Relaxation rate of a facilitated spin chain with a softened constraint

In equilibrium the sites of an infinite chain independently hold 0 or 1, with probabilities 1/2 and 1/2. Site i is redrawn at rate 1 if all of {i + 1, i + 3} are 1, and at rate 1/20 otherwise. Bound the generator's gap Δ.

All bounds are rounded outwards (lower ones down, upper ones up). The percentage width comes from the printed bounds.

Minus the generator is H = Σhᵢ, where hᵢ = g(1 − average over site i), and the rate g depends on the context, which is written with a dot for that site. Comparison with independent sites gives Δ ≥ 1/20.

On 2 free sites (in parentheses) between fixed ones, the nonzero blocks of H are
(00,01,10,11)000 (and 2 more with this spectrum): [[2,−1,−1,0], [−1,2,0,−1], [−1,0,2,−1], [0,−1,−1,2]]/40, eigenvalues 0, 1/20 (×2), 1/10
(00,01,10,11)010 (and 2 more with this spectrum): [[2,−1,−1,0], [−1,21,0,−20], [−1,0,2,−1], [0,−20,−1,21]]/40, characteristic polynomial x(20x − 1)(800x² − 880x + 61), eigenvalues 0, 1/20, (22 − √362)/40, (22 + √362)/40
(00,01,10,11)101: [[21,−20,−1,0], [−20,21,0,−1], [−1,0,21,−20], [0,−1,−20,21]]/40, eigenvalues 0, 1/20, 1, 21/20
(00,01,10,11)111: [[21,−20,−1,0], [−20,40,0,−20], [−1,0,21,−20], [0,−20,−20,40]]/40, characteristic polynomial x(x − 1)(40x² − 82x + 23), eigenvalues 0, (41 − √761)/40, 1, (41 + √761)/40

On 3 free sites, the slowest blocks of H are
(000,001,010,011,100,101,110,111)000 (and 1 more with this spectrum): [[3,−1,−1,0,−1,0,0,0], [−1,3,0,−1,0,−1,0,0], [−1,0,3,−1,0,0,−1,0], [0,−1,−1,3,0,0,0,−1], [−1,0,0,0,3,−1,−1,0], [0,−1,0,0,−1,3,0,−1], [0,0,−1,0,−1,0,3,−1], [0,0,0,−1,0,−1,−1,3]]/40, eigenvalues 0, 1/20 (×3), 1/10 (×3), 3/20
(000,001,010,011,100,101,110,111)010 (and 2 more with this spectrum): [[3,−1,−1,0,−1,0,0,0], [−1,22,0,−20,0,−1,0,0], [−1,0,3,−1,0,0,−1,0], [0,−20,−1,22,0,0,0,−1], [−1,0,0,0,3,−1,−1,0], [0,−1,0,0,−1,22,0,−20], [0,0,−1,0,−1,0,3,−1], [0,0,0,−1,0,−20,−1,22]]/40, characteristic polynomial x(20x − 1)²(10x − 1)(800x² − 880x + 61)(800x² − 960x + 107), eigenvalues 0, 1/20 (×2), (22 − √362)/40, 1/10, (24 − √362)/40, …

Upper bounds. A test function Σₓe^(ikx)uₓ gives Δ ≤ f/S, its Dirichlet form over its variance, per site. Below, [w] is 1 where the string w occurs and 0 elsewhere. For u = [000] at k = 0, f sums probability × rate × |change|² over one direction of each move that contributes: 00(1→0)00 1/32 × 1/40 × 9; 00(1→0)01 1/32 × 1/40 × 4; 00(1→0)100 1/64 × 1/40 × 1; 00(1→0)101 1/64 × 1/2 × 1; 00(1→0)110 1/64 × 1/40 × 1; 00(1→0)111 1/64 × 1/2 × 1; 10(1→0)00 1/32 × 1/40 × 4; 10(1→0)01 1/32 × 1/40 × 1; 1(1→0)00 1/16 × 1/40 × 1. S is the Fourier sum of the covariances at all distances. The best few distinct bounds from each length of string, with k the best multiple of π/2 or π/3 for each u:
u | mean | covariance at distance 0, 1, … | k | S | f | Δ ≤
[0] | 1/2 | 1/4 | 0 | 1/4 | 23/320 | 23/80
[00] | 1/4 | 3/16, 1/16 | 0 | 5/16 | 31/640 | 31/200
[01] | 1/4 | 3/16, −1/16 | π | 5/16 | 107/640 | 107/200
[000] | 1/8 | 7/64, 3/64, 1/64 | 0 | 15/64 | 41/1280 | 41/300
[100] | 1/8 | 7/64, −1/64, −1/64 | π/2 | 9/64 | 33/1280 | 11/60
[0000] | 1/16 | 15/256, 7/256, 3/256, 1/256 | 0 | 37/256 | 13/640 | 26/185
[00000] | 1/32 | 31/1024, 15/1024, 7/1024, 3/1024, … | 0 | 83/1024 | 127/10240 | 127/830
[000000] | 1/64 | 63/4096, 31/4096, 15/4096, 7/4096, … | 0 | 177/4096 | 301/40960 | 0.171
Optimizing u on 2, 3, 7, 9 sites (2, 4, 64, 256 parameters, 0.5 s) gives Δ ≤ 0.154, 0.129, 0.0873, 0.0845.

Lower bounds. Let εₘ be the least nonzero level of m consecutive terms with the worst fixed boundary. Terms more than 3 apart commute, so their products are ≥ 0, and ‖h‖ ≤ 1. Squaring the block and adding its translates, as Knabe did, then gives Δ ≥ (mεₘ − 3²)/(m − 3), which no length below makes positive. More flexibly, a semidefinite program makes Σᵢⱼhᵢhⱼ/(m − |i − j|) − γΣhᵢ/m + Y⊗1 − 1⊗Y ≥ 0 on the block, where Y acts on the excited states of m − 1 terms, within each class of strings that they connect. Over all translates Y cancels and only distant products are missing, so H² ≥ γH and Δ ≥ γ.
m | largest matrix | εₘ ≥ | that boundary | unknowns in Y | γ | seconds
4 | 16 | 1/20 | …000 | 224 | fails (≈ −0.18) | 0.06
5 | 32 | 1/20 | …000 | 960 | fails (≈ −0.019) | 0.5
6 | 64 | 1/20 | …000 | 3968 | 0.0112 | 12
7 | 128 | 0.049999 | …000 | – | not run | 0.06
8 | 256 | 0.049999 | …000 | – | not run | 0.3

What mattered at m = 6. Each version of that inequality is limited by a worst block state (uncertified), whose products at distance 0, 1, … add up to about the best γ, in units of its energy. With Y = 0 it has ≈0, ≈0, 67, 7, <1, 26% of its energy on successive terms, whereas Y forces equal shares.
version | % of its energy in the leading contexts | products by distance | γ
Y = 0 | ·111: 54, ·101: 19, ·010: 5, ·100: 5, the rest: 17 | 0.752, −0.202, 0.066, −0.793, ≈0, ≈0 | none
no products beyond distance 3 | ·111: 26, ·101: 19, ·010: 13, ·100: 11, the rest: 31 | 0.474, −0.127, 0.032, −0.436 | none
full | ·111: 24, ·101: 19, ·100: 13, ·010: 12, the rest: 32 | 0.4588, −0.1012, 0.0253, −0.4063, 0.0305, 0.0041 | 0.0112

So 1/20 ≤ Δ ≤ 0.0845, a width of 41% of the upper bound.